The saturation field of a Heisenberg magnet on a graph of five sites and seven bonds

Site i has spin sᵢ and spin vector Sᵢ (ħ = 1). When −BΣᵢ Sᵢᶻ is added, the fully polarized state is a ground state exactly when B ≥ B*. Enclose B* for
  (a) H = S₁·S₂ + S₁·S₃ + S₁·S₄ + S₂·S₃ + S₂·S₄ + S₃·S₄ + S₄·S₅, with all spins 5/2
  (b) H = S₁·S₂ + S₁·S₃ + S₁·S₄ + S₂·S₃ + S₂·S₄ + S₃·S₄ + S₄·S₅, with all spins 1/2
  (c) H = S₁·S₂ + S₁·S₃ + S₁·S₄ + S₂·S₃ + S₂·S₄ + S₃·S₄ + S₄·S₅, with all spins 1
  (d) H = S₁·S₂ + S₁·S₃ + S₁·S₄ + S₂·S₃ + S₂·S₄ + S₃·S₄ + S₄·S₅, with spin 1 on sites 1, 2, 3 and 4; 3/2 on site 5

Bounds are rounded outwards (lower ones down, upper ones up). Percentages come from the rounded numbers as printed.

(a) Put nᵢ = sᵢ − Sᵢᶻ ≥ 0 and let J be the couplings. Counted from the polarized state, the energy is Σ Jnᵢnⱼ + Σ (B − Σⱼ Jsⱼ)nᵢ plus the transverse exchange. With |A|² = A†A, that exchange is the cross part of W/2, where
  W = (1/4)|S₄⁺ + 4S₅⁺|² + (1/2)|2S₁⁺ + S₂⁺ + S₃⁺ + S₄⁺|² + (1/4)|2S₂⁺ + 2S₃⁺ + S₄⁺|² + (1/2)|S₂⁺ − S₃⁺|².
The rest of W is Σ κᵢSᵢ⁻Sᵢ⁺, and Sᵢ⁻Sᵢ⁺ = nᵢ(2sᵢ + 1 − nᵢ) ≤ 2sᵢnᵢ. Both W and Σ Jnᵢnⱼ are nonnegative and can be dropped. So no number of flips lowers the energy once B ≥ Σⱼ Jsⱼ + κᵢsᵢ at every site:
site | Σⱼ Jsⱼ | κᵢ | field
1 | 15/2 | 2 | 25/2
2 | 15/2 | 1/2 + 1 + 1/2 = 2 | 25/2
3 | 15/2 | 1/2 + 1 + 1/2 = 2 | 25/2
4 | 10 | 1/4 + 1/2 + 1/4 = 1 | 25/2
5 | 5/2 | 4 | 25/2
So B* ≤ 25/2.

One magnon, made by Σ uᵢSᵢ⁻, lowers the energy if B < Σ Jsᵢsⱼ(uᵢ − uⱼ)²/Σ sᵢuᵢ². With u = (−1, −1, −1, 4, −1),
  B* ≥ [25·5²]/[10·1² + (5/2)·4²] = 25/2 = 12.5. The bounds meet, so B* = 25/2 = 12.5.

(b) Now
  W = (1/4)|S₄⁺ + 4S₅⁺|² + (1/2)|2S₁⁺ + S₂⁺ + S₃⁺ + S₄⁺|² + (1/4)|2S₂⁺ + 2S₃⁺ + S₄⁺|² + (1/2)|S₂⁺ − S₃⁺|².
It is enough that B reach these fields:
site | Σⱼ Jsⱼ | κᵢ | field
1 | 3/2 | 2 | 5/2
2 | 3/2 | 1/2 + 1 + 1/2 = 2 | 5/2
3 | 3/2 | 1/2 + 1 + 1/2 = 2 | 5/2
4 | 2 | 1/4 + 1/2 + 1/4 = 1 | 5/2
5 | 1/2 | 4 | 5/2
So B* ≤ 5/2.

With u = (−1, −1, −1, 4, −1),
  B* ≥ [5²]/[2·1² + (1/2)·4²] = 5/2 = 2.5. The bounds meet, so B* = 5/2 = 2.5.

(c) Now
  W = (1/4)|S₄⁺ + 4S₅⁺|² + (1/2)|2S₁⁺ + S₂⁺ + S₃⁺ + S₄⁺|² + (1/4)|2S₂⁺ + 2S₃⁺ + S₄⁺|² + (1/2)|S₂⁺ − S₃⁺|².
It is enough that B reach these fields:
site | Σⱼ Jsⱼ | κᵢ | field
1 | 3 | 2 | 5
2 | 3 | 1/2 + 1 + 1/2 = 2 | 5
3 | 3 | 1/2 + 1 + 1/2 = 2 | 5
4 | 4 | 1/4 + 1/2 + 1/4 = 1 | 5
5 | 1 | 4 | 5
So B* ≤ 5.

With u = (−1, −1, −1, 4, −1),
  B* ≥ [4·5²]/[4·1² + 4²] = 5. The bounds meet, so B* = 5.

(d) Now
  W = (1/3)|S₄⁺ + 3S₅⁺|² + (1/6)|3S₁⁺ + 3S₂⁺ + 3S₃⁺ + 2S₄⁺|² + (1/4)|2S₁⁺ − S₂⁺ − S₃⁺|² + (3/4)|S₂⁺ − S₃⁺|².
It is enough that B reach these fields:
site | Σⱼ Jsⱼ | κᵢ | field
1 | 3 | 3/2 + 1 = 5/2 | 11/2
2 | 3 | 3/2 + 1/4 + 3/4 = 5/2 | 11/2
3 | 3 | 3/2 + 1/4 + 3/4 = 5/2 | 11/2
4 | 9/2 | 1/3 + 2/3 = 1 | 11/2
5 | 1 | 3 | 11/2
So B* ≤ 11/2.

With u = (−1, −1, −1, 4, −1),
  B* ≥ [(9/2)·5²]/[(9/2)·1² + 4²] = 225/41 ≥ 5.4878.

Hence 5.4878 ≤ B* ≤ 5.5, a gap of 0.22% of the lower bound. Numerically (uncertified) B* ≈ 5.5000, so the lower bound has all of the slack.